Ising model on the pyrochlore lattice, with J₁, J₂, J₃, J₃′, J₄ and J₅

The infinite pyrochlore lattice has sites (0,0,0), (1,1,0), (1,0,1), (0,1,1), repeated with periods (2,2,0), (2,0,2) and (0,2,2), with metric R² = x² + y² + z². Each site has a spin σ = ±1, and H = Σ J σᵢσⱼ, counting each pair once, with couplings labelled by symmetry class.

class | R² | example | pairs per site
1 | 2 | (0,0,0) to (1,1,0) | 3
2 | 6 | (0,0,0) to (2,−1,1) | 6
3 | 8 | (0,0,0) to (−2,2,0), no site at its midpoint | 3
3′ | 8 | (0,0,0) to (2,2,0), a site at its midpoint | 3
4 | 10 | (0,0,0) to (−3,1,0) | 6
5 | 14 | (0,0,0) to (3,2,1) | 12

Bound the ground-state energy per site, E₀, for (J₁, J₂, J₃, J₃′, J₄, J₅) = (−20, 4, −6, 1, 5, −1) and (3, 1, −2, 2, 1, 1).

With spatial averages C = ⟨σᵢσⱼ⟩, the energy per site is E = 3J₁C₁ + 6J₂C₂ + 3J₃C₃ + 3J₃′C₃′ + 6J₄C₄ + 12J₅C₅. An inequality that holds in every state of a small cluster can be averaged over all the cluster's symmetry images. That makes it a linear constraint on these moments in any configuration, periodic or not. Below, a, b, c, … are the values on a cluster's sites, in order, and brackets give the classes of their pairs. Each step adds a constraint that the last optimum violates, and minimizes E again. The steps were picked from a wider search, with the final certificate known.

For (−20, 4, −6, 1, 5, −1), E = −60C₁ + 24C₂ − 18C₃ + 3C₃′ + 30C₄ − 12C₅. Term by term, E ≥ −147 at the moments (C₁, C₂, C₃, C₃′, C₄, C₅) = (1, −1, 1, −1, −1, 1).
On the triangle a (−1,−1,0), b (0,0,0), c (1,0,1) [ab, bc in class 1; ac in 2], ⟨(a−b+c)²⟩ = 3 − 4C₁ + 2C₂ ≥ 1, as the sum is odd, so L₁ = 1 − 2C₁ + C₂ ≥ 0. It was −2 at the last optimum; now linear programming gives E ≥ −99 at (1, 1, 1, −1, −1, 1).
On the right triangle a (3,−1,0), b (0,0,0), c (1,1,0) [bc in 1; ac in 3; ab in 4], (a+b−c)² ≥ 1 gives L₂ = 1 − C₁ − C₃ + C₄ ≥ 0. It was −2; now E ≥ −69 at (0, −1, 0, −1, −1, 1).
On (3,−1,0), (0,0,0), (0,1,1) [bc in 1; ab in 4; ac in 5], (a+b−c)² ≥ 1 gives L₃ = 1 − C₁ + C₄ − C₅ ≥ 0. It was −1; now E ≥ −57 at (0, −1, 1, −1, 0, 1).
On (2,2,0), (1,0,1), (3,1,2) [all pairs in class 2], (a+b+c)² ≥ 1 gives L₄ = 1 + 3C₂ ≥ 0. It was −2; now E ≥ −51 at (1/3, −1/3, 1, −1, 1/3, 1).
On (3,0,−1), (0,0,0), (2,3,1) [ab in 4; ac, bc in 5], (a+b−c)² ≥ 1 gives L₅ = 1 + C₄ − 2C₅ ≥ 0. It was −2/3, but (1/3, −1/3, 1/3, −1, −1/3, 1/3) still reaches −51.
On (3,−1,0), (0,0,0), (2,2,0) [bc in 3′; ab, ac in 4], (a+b+c)² ≥ 1 gives L₆ = 1 + C₃′ + 2C₄ ≥ 0. It was −2/3; now E ≥ −49 at (1/3, −1/3, 2/3, −1, 0, 1/2).
On a (1,1,0), b (2,2,0), c (1,0,1), d (3,2,1), e (2,0,2) [ab, ac, bd, ce in 1; ad, ae, bc, de in 2; be, cd in 3], ⟨(a−b−c+d+e)²⟩ = 5 − 8C₁ + 8C₂ − 4C₃ ≥ 1, so L₇ = 1 − 2C₁ + 2C₂ − C₃ ≥ 0. It was −1; now E ≥ −45 at (2/3, 1/3, 1/3, −1, 0, 1/3).
The certificate is E + 45 = 12L₁ + 12L₂ + 12L₃ + 3L₆ + 6L₇, in which no term is negative. From above, a search of periodic cells suggests σ = −1 only where x + y − z ≡ 0, 6 mod 8 (8-site cell). Per cell 6 of 24, 24 of 48, 12 of 24, 12 of 24, 36 of 48 and 48 of 96 pairs are antiparallel, and the moments are (1/2, 0, 0, 0, −1/2, 0), so E₀ = −45.
Relative to the ordering energy (a uniformly random configuration’s energy minus this one’s), 45, the gap went 227%, 120%, 53%, 27%, 13%, 13%, 8.9%, 0, and dropping one constraint reopens it to 27% (L₁), 53% (L₂), 8.9% (L₃), 13% (L₆) or 8.9% (L₇). The simpler choice of σ = +1 everywhere has moments (1, 1, 1, 1, 1, 1), so the certificate's nonzero term is L₆ = 4, and it lies 3·4 = 12 above the lower bound.

For (3, 1, −2, 2, 1, 1), E = 9C₁ + 6C₂ − 6C₃ + 6C₃′ + 6C₄ + 12C₅. With L₁ to L₇, E ≥ −35 at (−1, −1/3, 1, −1, 0, −1).
On (−2,−2,0), (0,0,0), (1,0,1) [bc in 1; ab in 3′; ac in 5], (a+b+c)² ≥ 1 gives L₈ = 1 + C₁ + C₃′ + C₅ ≥ 0. It was −2; now E ≥ −29 at (−1, −1/3, 1, 1, −1, −1).
On (3,1,−2), (0,0,0), (2,3,1) [all pairs in class 5], (a+b+c)² ≥ 1 gives L₉ = 1 + 3C₅ ≥ 0. It was −2; now E ≥ −23 at (−1, −1/3, 1, 1/3, −2/3, −1/3).
On (0,0,0), (1,1,0), (1,0,1) [all pairs in class 1], (a+b+c)² ≥ 1 gives L₁₀ = 1 + 3C₁ ≥ 0. It was −2; now E ≥ −19 at (−1/3, −1/3, 1, −1/3, −1/3, −1/3).
On a (0,0,0), b (−3,1,0), c (−1,3,0), d (−3,0,1), e (0,2,2), add these lines, whose means follow the arrows:
  bd → C₁
  ce → C₂
  ae + bc → 2C₃′
  ab + ac + ad → 3C₄
  be + cd + de → 3C₅
Over 2⁵ states the least sum is −2, so L₁₁ = 2 + C₁ + C₂ + 2C₃′ + 3C₄ + 3C₅ ≥ 0. It was −4/3; now E ≥ −49/3 at (−1/3, −1/3, 1, −1/3, 1/9, −1/3).
On a (2,1,−1), b (3,−1,0), c (0,0,0), d (2,2,0), e (1,0,1), f (0,1,1), g (1,−1,2), add:
  ad + ce + cf + ef + eg → 5C₁
  ab + ac + ae + be + cg + de + df + fg → 8C₂
  af + bg + cd → 3C₃′
  bc + bd → 2C₄
  ag + bf + dg → 3C₅
Over 2⁷ states the least sum is −3, so L₁₂ = 3 + 5C₁ + 8C₂ + 3C₃′ + 2C₄ + 3C₅ ≥ 0. It was −28/9; now E ≥ −161/11 at (−1/3, 1/11, 1, −1/3, −1/33, −1/3).
On a (0,0,0), b (1,1,0), c (1,0,1), d (3,2,1), e (3,1,2) [ab, ac, bc, de in 1; bd, ce in 2; be, cd in 3; ad, ae in 5], ⟨(a−b−c+d+e)²⟩ = 5 − 4C₂ − 4C₃ + 4C₅ ≥ 1, so L₁₃ = 1 − C₂ − C₃ + C₅ ≥ 0. It was −14/33; now E ≥ −163/13 at (−1/3, 1/39, 37/39, −3/13, −5/13, −1/39).
On a (4,0,0), b (1,1,0), c (1,0,1), d (3,2,1), e (3,1,2) [bc, de in 1; ad, ae, bd, ce in 2; be, cd in 3; ab, ac in 4], ⟨(a+b+c−d−e)²⟩ = 5 + 4C₁ − 8C₂ − 4C₃ + 4C₄ ≥ 1, so L₁₄ = 1 + C₁ − 2C₂ − C₃ + C₄ ≥ 0. It was −28/39; now E ≥ −12 at (−4/15, 1/15, 3/5, −2/5, 0, −1/3).
The certificate is E + 12 = (3/4)L₁₁ + (3/2)L₁₂ + (21/4)L₁₃ + (3/4)L₁₄. Take σ = −1 only at (0,0,0), (−2,2,0), (3,3,0), (1,0,1), (0,1,1), (3,2,1), (2,3,1), (0,−2,2), (1,−1,2), (−2,0,2), (−1,1,2), (0,−1,3), (−1,0,3), (2,1,3), (1,2,3), (1,1,4), with periods (4,4,0), (4,0,4), (0,4,4) (32-site cell). Per cell 48 of 96, 96 of 192, 0 of 96, 96 of 96, 96 of 192 and 192 of 384 pairs are antiparallel, and the moments are (0, 0, 1, −1, 0, 0), so E₀ = −12.
Relative to the ordering energy, 12, the gap went 192%, 142%, 92%, 58%, 36%, 22%, 4.5%, 0, and dropping one constraint reopens it to 5.0% (L₁₁), 36% (L₁₂), 15% (L₁₃) or 4.5% (L₁₄). The simpler choice of σ = −1 only at (1,1,0), (1,0,1), (0,1,1), (3,2,1), (2,3,1), (1,4,1), (1,3,2), (1,2,3), with periods (2,0,2), (2,4,−2), (−2,4,2) (16-site cell) has moments (−1/6, −1/6, 1, 0, −1/6, −1/6), so the certificate's nonzero term is L₁₁ = 2/3, and it lies (3/4)·(2/3) = 1/2 above the lower bound.

The searches whose results were kept took 0.4 s, with candidate clusters and inequalities already listed.